⁹⁵Pd in the p1/2–g9/2 shell model with a contact force

⁹⁵Pd is modelled as eight protons and eleven neutrons outside an inert ⁷⁶Sr core, in the finite basis of the orbits 1p1/2 and 0g9/2 at ε = 0 and 0.9 MeV. They interact only through the contact force −C b³ δ(r₁ − r₂), for oscillator orbitals of length b, with C = 120 MeV for pairs of isospin 0 and 80 MeV for isospin 1. Bound the ground-state energy E, the lowest of 438 levels.

Bounds are rounded outwards (lower ones down, upper ones up). Gaps come from the printed numbers.

Diagonal elements of the interaction V, in MeV:
p1/2–p1/2, J = 0, 1: −1.44, −2.16
p1/2–g9/2, J = 4, 5: −1.53, −0.83 (T = 0) and 0, −0.46 (T = 1)
g9/2–g9/2, J = 0…9: −3.83, −2.96, −0.93, −1.28, −0.48, −1.04, −0.29, −1.15, −0.15, −2.08
Between J = 0 pairs in p1/2, g9/2, V ≈ [−1.44, −1.14; −1.14, −3.83].

Average over all determinants of protons (p1/2)² (g9/2)⁶, neutrons (p1/2)² (g9/2)⁹. Pair counts times means of the unrounded V, isospin 0 then 1, are 3·(−2.1608) + 3·(−1.4405) for p1/2–p1/2, 15·(−1.1459) + 45·(−0.2546) for p1/2–g9/2 and 29.7·(−1.5661) + 75.3·(−0.4254) for g9/2–g9/2. With Σε = 13.5, this centroid gives E ≤ −104.49.

H is the sum over 171 pairs of V + (ε₁ + ε₂)/18, whose lowest eigenvalues, with their (J, T), are at least −4.199 (0⁺, 1), −3.468 (1⁺, 0), −1.984 (9⁺, 0) and −1.552 (1⁺, 0). So E ≥ 171·(−4.199) ≥ −718.03. By Sasaki's bound one pair state holds at most (19 − 1)/2 = 9 pairs, so filling the multiplets gives E ≥ 27·(−4.199) + 27·(−3.468) + 117·(−1.984) ≥ −439.14.

Minimizing ⟨H⟩ over two-body density matrices that obey necessary conditions gives a lower bound. Coupled to good angular momentum, the matrix has 18 entries, with ⟨T²⟩ ≥ 15/4. D, Q and G require ⟨O†O⟩ ≥ 0 for O = aa, a†a† and a†a, and T1 and T2 require ⟨O†O + OO†⟩ ≥ 0 for a†a†a† and a†a†a, in blocks labelled by the rank, parity and isospin of O. Where a row's optimum clearly violates a block not yet imposed, one is named. The last row gives up isospin averaging, to fix exactly Z = 8 valence protons.
conditions | blocks, largest size | E ≥ | gap | violated eigenvalue | time
D | 14, 2 | −717.93 | 8123% | G(1⁺, 0): −14 | 10 ms
DQ | 28, 2 | −140.88 | 388% | G(1⁺, 0): −0.63 | 20 ms
DG | 38, 2 | −118.65 | 90% | Q(1⁺, 0): −0.26 | 30 ms
DQG | 52, 2 | −115.90 | 53% | T2(3/2⁻, 1/2): −0.11 | 40 ms
+T1 | 93, 5 | −115.90 | 53% | T2(3/2⁻, 1/2): −0.11 | 90 ms
+T2 | 140, 16 | −114.57 | 35% | – | 0.2 s
+sharp Z | 156, 32 | −112.76 | 11% | – | 0.6 s
From above, Hartree–Fock (0.2 s) gives −108.18 and diagonalization in the better parity sector (217 states, 0.1 s) gives −111.95. So −112.76 ≤ E ≤ −111.95 MeV, with the lower bound from the +sharp Z row, whose own certificate isn't printed. Gaps to that upper bound are shares of 7.46 MeV, the trial state's gain below the centroid.

In the trial state, the DQG certificate's squares make up its gap of 3.95 MeV (G 54%, Q 46%). Of its 24 G blocks, these matter most. Listed, from unrounded values, are the lowest eigenvalue at the DQ optimum, the MeV lost if the block is dropped, its squares' value in the trial state, and the main transitions in its leading square.
block | eigenvalue | loss | value | transitions
(1⁺, 0) | −0.63 | 2.9 | 0.75 | 77% g9/2→g9/2, 23% p1/2→p1/2
(5⁻, 0) | −0.61 | 1.5 | 1.13 | 59% p1/2→g9/2, 41% g9/2→p1/2
(9⁺, 0) | −0.63 | 0.47 | 0.16 | 100% g9/2→g9/2
(3⁺, 0) | −0.63 | 0.34 | 0.004 | 100% g9/2→g9/2
(5⁺, 0) | −0.63 | 0.21 | 0.07 | 100% g9/2→g9/2

The orbits' occupations (uncertified), and the number of pairs in the fullest J = 0 isotriplet, with I the total spin:
optimum | p1/2 | g9/2 | pairs | ⟨I²⟩
DQ | 3.23 | 15.77 | 11.75 | −315.7
DQG | 2.93 | 16.07 | 3.77 | 0.0
+T1 | 2.93 | 16.07 | 3.77 | 0.0
+T2 | 2.79 | 16.21 | 3.68 | 1.0
Hartree–Fock | 1.00 | 18.00 | 2.60 | 9.7
diagonalization | 1.67 | 17.33 | 3.46 | 0.8

With ⟨H⟩ ≤ −111.95 added, the last rung proves that the lowest state has, on average, 1.37 to 3.94 nucleons in p1/2 and 15.06 to 17.63 in g9/2. So p1/2 holds at least 0.06 fewer than the 4 of simple filling.